A two-dimensional donor in a disc with a harmonic potential and a Robin wall: Temple and Lehmann bounds

In effective atomic units, H = −½∇² − 1/r + 0.005r² acts in the 2D continuum region r < 4, with ∂ψ/∂r = 0.25ψ at r = 4. States go as e^(imφ). Enclose E, the lowest level with m = −1. Levels are counted within that sector.

Bounds, including intermediate ones, are rounded outwards (lower ones down, upper ones up). Gaps and percentages come from the printed numbers.

If E < ρ ≤ E₂, the second level, then (H − E)(H − ρ) ≥ 0. That gives Temple's E ≥ ⟨H⟩ − variance/(ρ − ⟨H⟩) whenever ⟨H⟩ < ρ. A polynomial with one node whose local energy Hψ/ψ is proved to exceed 0.214 shows that E₂ does too. Rounding down, take ρ = 0.21.

Put r = 4x and write the radial function as r f(x). On 0 < x < 1,
  Hf = [−25x f″ − 75f′ − (200 − 64x³)f]/(800x).
The measure is x³ dx, and f needs f′(1) = 0. The first three basis functions are
  f₁ = 1,  Hf₁ = −(1/4)/x + (2/25)x²
  f₂ = 2x − x²,  Hf₂ = −(3/16)/x − 1/4 + (1/4)x + (4/25)x³ − (2/25)x⁴
  f₃ = 3x² − 2x³,  Hf₃ = −3/4 + (3/16)x + ½x² + (6/25)x⁴ − (4/25)x⁵
i, j | ⟨fᵢ, fⱼ⟩ | ⟨fᵢ, Hfⱼ⟩ | ⟨Hfᵢ, Hfⱼ⟩
1, 1 | 1/4 | −7/100 | 481/20000
1, 2 | 7/30 | −87/1400 | 557987/25200000
2, 2 | 37/168 | −13739/252000 | ≈0.0206110507
1, 3 | 3/14 | −49/900 | 1238717/61600000
2, 3 | 103/504 | −21737/462000 | ≈0.0191763429
3, 3 | 23/120 | −218707/5544000 | 18366041/960960000

Alone, f₁ has ⟨H⟩ = −7/25 ≈ −0.28000 and variance 0.01780. Subtracting 0.01780/0.49 ≈ 0.03633 gives E ≥ −0.3164.
The 2×2 secular equation 108500ε² + 8225ε − 7999 = 0 has roots −0.31205 and 0.23626 (rounded up), so E ≤ −0.31205. Lehmann's vector, which maximizes the Temple bound, is near
  f = 3f₁ − f₂ = 3 − 2x + x²,
  Hf = −(9/16)/x + 1/4 − (1/4)x + (6/25)x² − (4/25)x³ + (2/25)x⁴,
with ⟨H⟩ = −78539/269700 ≈ −0.2912 and variance 0.01257. Subtracting 0.01257/0.5012 ≈ 0.0251 gives E ≥ −0.3163.
The 3×3 secular equation ε³ − 1.455295ε² − 0.2215517ε + 0.1046796 ≈ 0 has roots −0.31379, 0.21460 and 1.5545 (rounded up), so E ≤ −0.31379. Lehmann's vector is near
  f = 8f₁ − 9f₂ + 2f₃ = 8 − 18x + 15x² − 4x³,
  Hf = −(5/16)/x + 3/4 − (15/8)x + (41/25)x² − (36/25)x³ + (6/5)x⁴ − (8/25)x⁵,
with ⟨H⟩ ≈ −0.3039 and variance 0.006044. Subtracting 0.006044/0.5139 ≈ 0.0118 gives E ≥ −0.3157.

More polynomials close the gap, which is given relative to Δ = E₂ − E ≈ 0.529:
functions | Ritz upper | Temple with Ritz's vector | Lehmann lower | gap/Δ | seconds
1 | −0.279 | −0.317 | −0.317 | 0.072 | 0.001
2 | −0.3120 | −0.3205 | −0.3163 | 0.0081 | 0.002
3 | −0.3137 | −0.3157 | −0.3156 | 0.0036 | 0.003
4 | −0.313984 | −0.314062 | −0.314049 | 1.2e-4 | 0.004
6 | −0.313988365 | −0.313988453 | −0.313988430 | 1.2e-7 | 0.01
8 | −0.313988367012 | −0.313988367050 | −0.313988367037 | 4.7e-11 | 0.01

At ρ = 0.21, raising the lower bound from −0.3156 to −0.313988367037 closes 85% of the 3-function gap.

The sector's lowest level of H + g/r is concave in g, with slope ⟨1/r⟩. Local-energy bounds put it above −0.2732 at g = 0.1, above −0.3566 at g = −0.1 and below −0.3139 at g = 0. The two chords give 0.407 ≤ ⟨1/r⟩ ≤ 0.427.